Rydberg blockade on a 13-site fragment of the face-centred cubic lattice, at detuning Δ = 1

Among 13 atoms, the blockaded pairs are 1–4, 1–5, 1–8, 1–10, 2–5, 2–6, 2–8, 2–9, 2–11, 3–6, 3–7, 3–9, 3–12, 4–10, 5–8, 5–10, 5–11, 6–9, 6–11, 6–12, 7–12, 8–10, 8–11, 8–13, 9–11, 9–12, 9–13, 11–13. No such pair may be doubly excited. In units of half the Rabi frequency, H = −Σ σˣᵢ − Δk on the allowed configurations, where k counts excited atoms and Δ = 1. Bound the lowest energy E₀.

Bounds, including those on Hψ/ψ, ⟨k⟩ and the cliques' levels, are rounded outwards (lower ones down, upper ones up). Widths come from the printed bounds.

Keeping the blockade only inside the cliques {1,5,8,10}, {2,6,9,11}, {3,7,12}, {4}, {13} enlarges the space, which can only lower the energy. Each clique is then a superatom whose drive grows as √size, with lowest level −(1 + √(1 + 4×4))/2 > −2.562, −(1 + √(1 + 4×3))/2 > −2.303 and −(1 + √(1 + 4×1))/2 > −1.619, so E₀ ≥ −2×2.562 − 2.303 − 2×1.619 = −10.665.

Off-diagonal elements are ≤ 0, so E₀ ≥ min Hψ/ψ for any ψ > 0 (Barta). The N(k) configurations with k excitations leave at most F(k) atoms free to be excited. Take ψ = 0.84ᵏ. Then Hψ/ψ (last column) is lowest for an excited set that leaves the most free:
k | N | such a set | its free atoms | F | −k/0.84 − k − 0.84F ≥
0 | 1 | {} | {1…13} | 13 | −10.92
1 | 13 | {4} | {2,3,5…9,11,12,13} | 10 | −10.6
2 | 50 | {4,7} | {2,5,6,8,9,11,13} | 7 | −10.27
3 | 62 | {4,5,13} | {3,6,7,12} | 4 | −9.94
4 | 21 | {4,5,6,7} | {13} | 1 | −9.61
5 | 1 | {4,5,6,7,13} | {} | 0 | −10.96
So this ψ gives E₀ ≥ −10.96. From above, ψ = 0.8ᵏ weights the rows by N×0.64ᵏ ≈ 1, 8.32, 20.5, 16.3, 3.52, 0.107. The unrounded weights give ⟨k⟩ ≥ 2.267, so E₀ ≤ −(1 + 2/0.8)⟨k⟩ ≤ −7.93.

Now let ψ be any function of k. Barta gives E₀ ≥ −10.04 if every ratio r(k) = ψ(k+1)/ψ(k) has F(k)r(k) ≤ 10.04 − k − k/r(k−1). Rounding each down:
  r(0) = 10.04/13 → 0.772
  r(1) = (10.04 − 1 − 1/0.772)/10 → 0.774
  r(2) = (10.04 − 2 − 2/0.774)/7 → 0.779
  r(3) = (10.04 − 3 − 3/0.779)/4 → 0.797
  r(4) = (10.04 − 4 − 4/0.797)/1 → 1.021
and finally 10.04 − 5 − 5/1.021 ≈ 0.14 ≥ 0. This is a tridiagonal eigenproblem with squared off-diagonals (k+1)F(k) = 13, 20, 21, 16, 5. Rayleigh's upper bound replaces F(k) by its mean (k+1)N(k+1)/N(k), giving 13, 2²×50/13 ≈ 15.4, 3²×62/50 ≈ 11.2, 4²×21/62 ≈ 5.42, 5²×1/21 ≈ 1.19.

Or each excited atom brings its own factor:
atoms | neighbours | factor | true occupation ≈
4, 7 | 4: {1,10} | 1.1 | 0.53
13 | 13: {8,9,11} | 1.22 | 0.60
1, 3, 10, 12 | 1: {4,5,8,10} | 0.57 | 0.06
2 | 2: {5,6,8,9,11} | 0.74 | 0.13
5, 6 | 5: {1,2,8,10,11} | 0.97 | 0.39
8, 9 | 8: {1,2,5,10,11,13} | 0.52 | 0.03
11 | 11: {2,5,6,8,9,13} | 0.31 | 0.01
Of the 148 configurations, none is worse than the first of these three:
  {1,3,11} excited, none free: −3 − 2/0.57 − 1/0.31 ≥ −9.735
  none excited, all free: −4×0.57 − 0.74 − 2×1.1 − 2×0.97 − 2×0.52 − 0.31 − 1.22 ≥ −9.730
  {4,5,6,7,13} excited, none free: −5 − 2/1.1 − 2/0.97 − 1/1.22 ≥ −9.700
So E₀ ≥ −9.735, against −10.96 with one factor.

Barta's and Rayleigh's bounds, each optimized separately, with parameters counted after symmetry and widths relative to the 3.5325 that driving provably gains below −5:
  ψ(k), from the two tridiagonal eigenvalues (5 parameters): [−10.0317, −8.0183], 57%
  a factor per excited atom (7 parameters): [−9.7044, −8.4717], 35%
  × a function of k (11 parameters): [−9.1362, −8.4898], 18%
  × a factor per free atom (17 parameters): [−8.7180, −8.5249], 5.5%
  × second-neighbour pair factors (23 parameters): [−8.6367, −8.5266], 3.1%
  eigenvector (all 148 configurations): [−8.5326, −8.5325]

Elsewhere ψ(k) gives [−2.80, −2.58] at Δ = −4, [−7.52, −6.07] at Δ = 0, [−13.24, −11.04] at Δ = 2 and [−100.26, −100.05] at Δ = 20. For large Δ the ends approach −5Δ − 5/Δ and −5Δ − 1.19/Δ.